Metropolis dynamics of an Ising chain with second-neighbour coupling

Each site of an infinite chain has a spin + or −. A configuration's weight has a factor 3/2 for each pair of equal neighbours, 1/2 for each equal pair at distance 2 and 2 for each + spin. Each site flips at the rate min(1, new weight/old weight). Bound the generator's gap Δ in equilibrium.

All bounds are rounded outwards (lower ones down, upper ones up), and the certificate's g − Σa is rounded down. The percentage width comes from the printed bounds, as does the percentage after “at least”, which is rounded down.

Minus the generator is H = Σhᵢ, where hᵢ flips site i (the dot), and is a projector times the sum g of its two rates:
context | + → − | − → + | g
++·++ | 8/9 | 1 | 17/9
++·+− −+·++ | 2/9 | 1 | 11/9
++·−+ +−·++ | 1 | 1/2 | 3/2
++·−− +−·+− −+·−+ −−·++ | 1/2 | 1 | 3/2
+−·−+ | 1 | 2/9 | 11/9
+−·−− −−·−+ | 1 | 8/9 | 17/9
−+·+− | 1/18 | 1 | 19/18
−+·−− −−·+− | 1/8 | 1 | 9/8
−−·−− | 9/32 | 1 | 41/32

Path coupling gives Δ ≥ κ if a one-site difference between two copies always heals faster, by κ, than it spreads. It spreads to a neighbour at the difference of that neighbour's two flip rates. The worst contexts, one for each net rate:
context | healing rate | spreading rates at offsets −2,−1,1,2 | net
++++·−++− | 3/2 | 2/3, 5/18, 1/2, 3/8 | −23/72
+−−+·++−− | 11/9 | 1/2, 1/2, 5/18, 3/8 | −31/72
++++·−+++ | 3/2 | 2/3, 5/18, 1/2, 1/2 | −4/9
++++·+−−+ | 11/9 | 2/3, 1/9, 1/2, 1/2 | −5/9
+−−+·+−−+ | 19/18 | 1/2, 1/2, 1/2, 1/2 | −17/18
So it fails.

On 2 free sites (in parentheses) between fixed ones, the slowest blocks of H are
+−(++,+−,−+,−−)+− (and 1 more with this spectrum): [[76,−4,−72,0], [−72,144,0,−72], [−36,0,45,−9], [0,−16,−72,88]]/72, characteristic polynomial x(1296x³ − 6354x² + 9871x − 4879), eigenvalues 0, 1.08, 1.51, 2.32
−+(++,+−,−+,−−)+−: [[8,−4,−4,0], [−18,27,0,−9], [−18,0,27,−9], [0,−18,−18,36]]/18, characteristic polynomial x(2x − 3)(18x² − 71x + 56), eigenvalues 0, (71 − √1009)/36, 3/2, (71 + √1009)/36
−+(++,+−,−+,−−)−− (and 1 more with this spectrum): [[40,−36,−4,0], [−72,81,0,−9], [−72,0,144,−72], [0,−72,−64,136]]/72, characteristic polynomial x(1296x³ − 7218x² + 12142x − 6291), eigenvalues 0, 1.05, 1.57, 2.95
−−(++,+−,−+,−−)−−: [[8,−4,−4,0], [−32,41,0,−9], [−32,0,41,−9], [0,−32,−32,64]]/32, characteristic polynomial x(32x − 41)(128x² − 452x + 329), eigenvalues 0, 1.03, 41/32, 2.51

On 3 free sites, the slowest blocks of H are
+−(+++,++−,+−+,+−−,−++,−+−,−−+,−−−)+− (and 1 more with this spectrum): [[104,−16,−16,0,−72,0,0,0], [−72,144,0,−36,0,−36,0,0], [−72,0,180,−36,0,0,−72,0], [0,−72,−72,216,0,0,0,−72], [−36,0,0,0,76,−4,−36,0], [0,−72,0,0,−72,216,0,−72], [0,0,−16,0,−72,0,97,−9], [0,0,0,−64,0,−64,−72,200]]/72, eigenvalues 0, 0.999, 1.26, 1.85, 2.40, …
+−(+++,++−,+−+,+−−,−++,−+−,−−+,−−−)−− (and 1 more with this spectrum): [[448,−144,−16,0,−288,0,0,0], [−288,468,0,−36,0,−144,0,0], [−288,0,864,−288,0,0,−288,0], [0,−288,−256,832,0,0,0,−288], [−144,0,0,0,216,−36,−36,0], [0,−288,0,0,−288,657,0,−81], [0,0,−64,0,−288,0,433,−81], [0,0,0,−256,0,−288,−288,832]]/288, eigenvalues 0, 1.02, 1.09, 1.87, 2.12, …

A short certificate, checked exactly, is M = 0.5{h₁,h₂} + 0.5{h₂,h₃} + {h₁,h₃} + ΣᵢΣ_P aᵢ(P) g(P) Pᵢ ≥ 0, where h = Σg(P) P, with one projector P for each context:
context | g | a₁, a₂, a₃ | g − Σa
++·++ | 17/9 | 0.62, 0.08, 0.62 | 0.568
++·+− | 11/9 | 0.35, 0.1, 0.21 | 0.562
++·−+ | 3/2 | 0.48, 0.05, 0.41 | 0.56
++·−− | 3/2 | 0.5, 0.05, 0.39 | 0.56
+−·++ | 3/2 | 0.4, 0.05, 0.49 | 0.56
+−·+− | 3/2 | 0.6, 0, 0.34 | 0.56
+−·−+ | 11/9 | 0.35, −0.05, 0.36 | 0.562
+−·−− | 17/9 | 0.75, 0.1, 0.47 | 0.568
−+·++ | 11/9 | 0.2, 0.1, 0.36 | 0.562
−+·+− | 19/18 | 0.2, 0.1, 0.19 | 0.565
−+·−+ | 3/2 | 0.35, 0, 0.59 | 0.56
−+·−− | 9/8 | 0.2, 0, 0.36 | 0.565
−−·++ | 3/2 | 0.4, 0.03, 0.51 | 0.56
−−·+− | 9/8 | 0.35, 0, 0.21 | 0.565
−−·−+ | 17/9 | 0.4, 0.13, 0.79 | 0.568
−−·−− | 41/32 | 0.33, 0.05, 0.34 | 0.56125
The anticommutators have total weight 1 at each distance up to 2, as in H², and farther terms commute and have products ≥ 0. So the translates of M add up to at most H² − 0.56H, and Δ ≥ 0.56.

The transfer matrix on ++, +−, −+, −− is [[6,4,0,0], [0,0,4,6], [12,2,0,0], [0,0,8,3]]/4. From 16x⁴ − 36x³ + 10x² − 54x − 81 = 0 its top eigenvalue is 2.725, with left vector (1, 0.4419, 0.4084, 0.3356) and right (1, 1.225, 1.326, 1.342). Unrounded, these give P(+++) = 0.2173, P(++−) = 0.1775, P(+−+) = 0.0848, P(+−−) = 0.1289, P(−++) = 0.1775, P(−+−) = 0.0362, P(−−+) = 0.1289, P(−−−) = 0.0489.

Upper bounds. A test function Σₓe^(ikx)uₓ gives Δ ≤ f/S, its Dirichlet form over its variance, per site. Below, [w] is 1 where the string w occurs and 0 elsewhere. For u = spin at k = π/2, f sums probability × rate × |change|² over one direction of each move that contributes: +(−→+)+ 0.0848 × 1 × 4; ++(−→+)−+ 0.0776 × 1/2 × 4; ++(−→+)−− 0.0295 × 1 × 4; −+(−→+)− 0.0219 × 1 × 4; +−(−→+)++ 0.0776 × 1/2 × 4; +−(−→+)+− 0.0158 × 1 × 4; +−(−→+)−+ 0.0257 × 2/9 × 4; +−(−→+)−− 0.00976 × 8/9 × 4; −−(−→+)+ 0.0355 × 1 × 4; −−(−→+)−+ 0.00976 × 8/9 × 4; −−(−→+)−− 0.00371 × 1 × 4. S is the Fourier sum of the covariances at all distances, and both come from unrounded values. The best few distinct bounds from each length of string, with k the best multiple of π/2 or π/3 for each u:
u | mean | covariance at distance 0, 1, … | k | S | f | Δ ≤
spin | 0.217 | 0.953, 0.0981, −0.272 | π/2 | 1.688 | 1.167 | 0.692
[++] | 0.395 | 0.239, 0.0614, −0.0362 | π/2 | 0.332 | 0.350 | 1.06
[+−] | 0.214 | 0.168, −0.0457, −0.0313 | π/2 | 0.264 | 0.292 | 1.11
[++−] | 0.177 | 0.146, −0.0315, −0.0315 | π/2 | 0.241 | 0.289 | 1.20
[+−−] | 0.129 | 0.112, −0.0166, −0.0166 | π/2 | 0.1635 | 0.2243 | 1.38
[++−−] | 0.107 | 0.0956, −0.0115, −0.0115, −0.0115 | π/2 | 0.133 | 0.183 | 1.38
Optimizing u on 3, 4, 5, 7, 9 sites (4, 8, 16, 64, 256 parameters, 0.5 s) gives Δ ≤ 0.656, 0.655, 0.6501, 0.6499, 0.6499 at k = 11π/24.

Lower bounds. Let εₘ be the least nonzero level of m consecutive terms with the worst fixed boundary. Terms more than 2 apart commute, so their products are ≥ 0, and ‖h‖ ≤ 17/9. Squaring the block and adding its translates, as Knabe did, then gives Δ ≥ (mεₘ − 2² × 17/9)/(m − 2), which no length below makes positive. More flexibly, a semidefinite program makes Σᵢⱼhᵢhⱼ/(m − |i − j|) − γΣhᵢ/m + Y⊗1 − 1⊗Y ≥ 0 on the block, where Y acts on the excited states of m − 1 terms, within each class of strings that they connect. Over all translates Y cancels and only distant products are missing, so H² ≥ γH and Δ ≥ γ.
m | largest matrix | εₘ ≥ | that boundary | unknowns in Y | γ | seconds
3 | 8 | 0.9991 | +−…+− | 96 | 0.588 | 0.09
4 | 16 | 0.9140 | ++…++ | 448 | 0.606 | 0.2
5 | 32 | 0.8756 | +−…−+ | 1920 | 0.6438 | 2
6 | 64 | 0.8056 | ++…++ | – | not run | 0.05
7 | 128 | 0.8072 | ++…+− | – | not run | 0.1
8 | 256 | 0.7575 | ++…++ | – | not run | 0.5

What mattered at m = 5. Each version of that inequality is limited by a worst block state (uncertified), whose products at distance 0, 1, … add up to about the best γ, in units of its energy. With Y = 0 it has 23.1, 0.3, 53.2, 0.3, 23.1% of its energy on successive terms, whereas Y forces equal shares.
version | % of its energy in the leading contexts | products by distance | γ
Y = 0 | ++·++: 24, ++·−+: 14, +−·++: 14, ++·−−: 12, the rest: 36 | 1.571, −0.021, −1.092, 0.003, 0.008 | 0.468
no products beyond distance 2 | ++·++: 15, ++·−+: 13, +−·++: 13, ++·−−: 11, the rest: 48 | 1.510, −0.080, −0.831 | 0.599
full | ++·++: 17, ++·−+: 13, +−·++: 13, ++·−−: 11, the rest: 46 | 1.530, −0.082, −0.816, 0.004, 0.007 | 0.6438

So 0.6438 ≤ Δ ≤ 0.6499, a width of 0.94% of the upper bound. The level ε₈ exceeds Δ by at least 16%.